The hyperfine ground state of a vacancy with 15 nuclei

A spin 1/2, S₁, has H = Σ A S₁·I (model values, MHz) with 3 × ¹¹B (I = 3/2, A = 40), 3 × ¹⁴N (I = 1, A = 20), 3 × ¹¹B (I = 3/2, A = 4) and 6 × ¹¹B (I = 3/2, A = 1). Bound the lowest energy E₀.

Bounds are rounded outwards (lower ones down, upper ones up), term by term in the sums for δ. Errors come from the printed bounds.

E₀ is at least the sum of the minima of H's parts, and for spins a ≤ b a dot product lies between −a(b+1) and ab. Nucleus by nucleus, E₀ ≥ −3×40×(1/2)×(3/2 + 1) − 3×20×(1/2)×(1 + 1) − 3×4×(1/2)×(3/2 + 1) − 6×1×(1/2)×(3/2 + 1) = −232.5.

Call the groups' total spins S₂ to S₅. A star of bonds has no sign problem, so by Perron–Frobenius the ground state has each at its largest size, K = 3×3/2 = 9/2 for S₂, 3×1 = 3 for S₃, 3×3/2 = 9/2 for S₄ and 6×3/2 = 9 for S₅. Lieb–Mattis gives its total spin, S = |9/2 + 3 + 9/2 + 9 − 1/2| = 41/2. The collinear state gives E₀ ≤ −(1/2)×(40×9/2 + 20×3 + 4×9/2 + 1×9) = −133.5, and group by group E₀ ≥ −40×(1/2)×(9/2 + 1) − 20×(1/2)×(3 + 1) − 4×(1/2)×(9/2 + 1) − 1×(1/2)×(9 + 1) = −166.

Slice the couplings into nested layers, each with one coupling to a sum of spins S(…):
  20 S₁·S₂ ≥ −20×(1/2)×(9/2 + 1) = −55
  16 S₁·S(2,3) ≥ −16×(1/2)×(15/2 + 1) = −68
  3 S₁·S(2,3,4) ≥ −3×(1/2)×(12 + 1) = −19.5
  S₁·S(2,3,4,5) ≥ −1×(1/2)×(21 + 1) = −11
So E₀ ≥ −153.5.

For spin 1/2 and A > 0 the ground state has every group up and the central spin down, mixed with single flip-flops. Its energy is −ΣAK/2 − δ, where the secular equation reads δ = Σ A²K/(2ΣAK + 2δ − A). Here 2ΣAK = 534 and A²K = 40²×9/2 = 7200, 20²×3 = 1200, 4²×9/2 = 72, 1²×9 = 9. The right side falls with δ, so upper and lower bounds alternate, starting from half the largest A:
  δ ≤ 20 gives δ ≥ 7200/534 + 1200/554 + 72/570 + 9/573 ≥ 13.48 + 2.16 + 0.12 + 0.01 = 15.77
  δ ≥ 15.77 gives δ ≤ 7200/525.54 + 1200/545.54 + 72/561.54 + 9/564.54 ≤ 13.71 + 2.2 + 0.13 + 0.02 = 16.06
  δ ≤ 16.06 gives δ ≥ 7200/526.12 + 1200/546.12 + 72/562.12 + 9/565.12 ≥ 13.685 + 2.197 + 0.128 + 0.015 = 16.025
  δ ≥ 16.025 gives δ ≤ 7200/526.05 + 1200/546.05 + 72/562.05 + 9/565.05 ≤ 13.687 + 2.198 + 0.129 + 0.016 = 16.03
So E₀ ≥ −(534/4 + 16.03) = −149.53, and E₀ ≤ −149.525.

From above, couple spins of sizes a and b to c (a ⊗ b → c), step by step. In a coupled state Sᵢ acts as gᵢS(X) (projection theorem), with g = 1 at first. Joining X to Y adds the energy G times the product S(X)·S(Y), where G = Σ A gᵢgⱼ over the bonds between them:
  Align S(2,3) to 15/2: g = 2/5 for spin 3 and 3/5 for spin 9/2.
  Align S(4,5) to 27/2: g = 1/3 for spin 9/2 and 2/3 for spin 9.
  S₁ with S(2,3), 1/2 ⊗ 15/2 → 7: product (56 − 0.75 − 63.75)/2 = −4.25, G = 40×(3/5) + 20×(2/5) = 32, energy −136; g scales by (0.75 − 4.25)/56 = −1/16 and 17/16.
  S(1,2,3) with S(4,5), 7 ⊗ 27/2 → 41/2: product (440.75 − 56 − 195.75)/2 = 94.5, G = 4×(−1/16)×(1/3) + 1×(−1/16)×(2/3) = −0.125, energy −11.8125.
So E₀ ≤ −136 − 11.8125 = −147.8125, with S = 41/2.

Diagonalizing 5 states certifies −149.5284 ≤ E₀ ≤ −149.5283 MHz. Measured from the upper end, and relative to the 16.0283 that it gains below the collinear state, the errors are 518% for nuclei, 103% for groups, 25% for layers, 0.011% for δ's lower bound on E₀ and 11% for the coupled state. At total Sᶻ = 41/2, ⟨Sᶻ⟩ ≈ −0.443 for S₁, 4.451 for S₂, 2.992 for S₃, 4.500 for S₄ and 9.000 for S₅.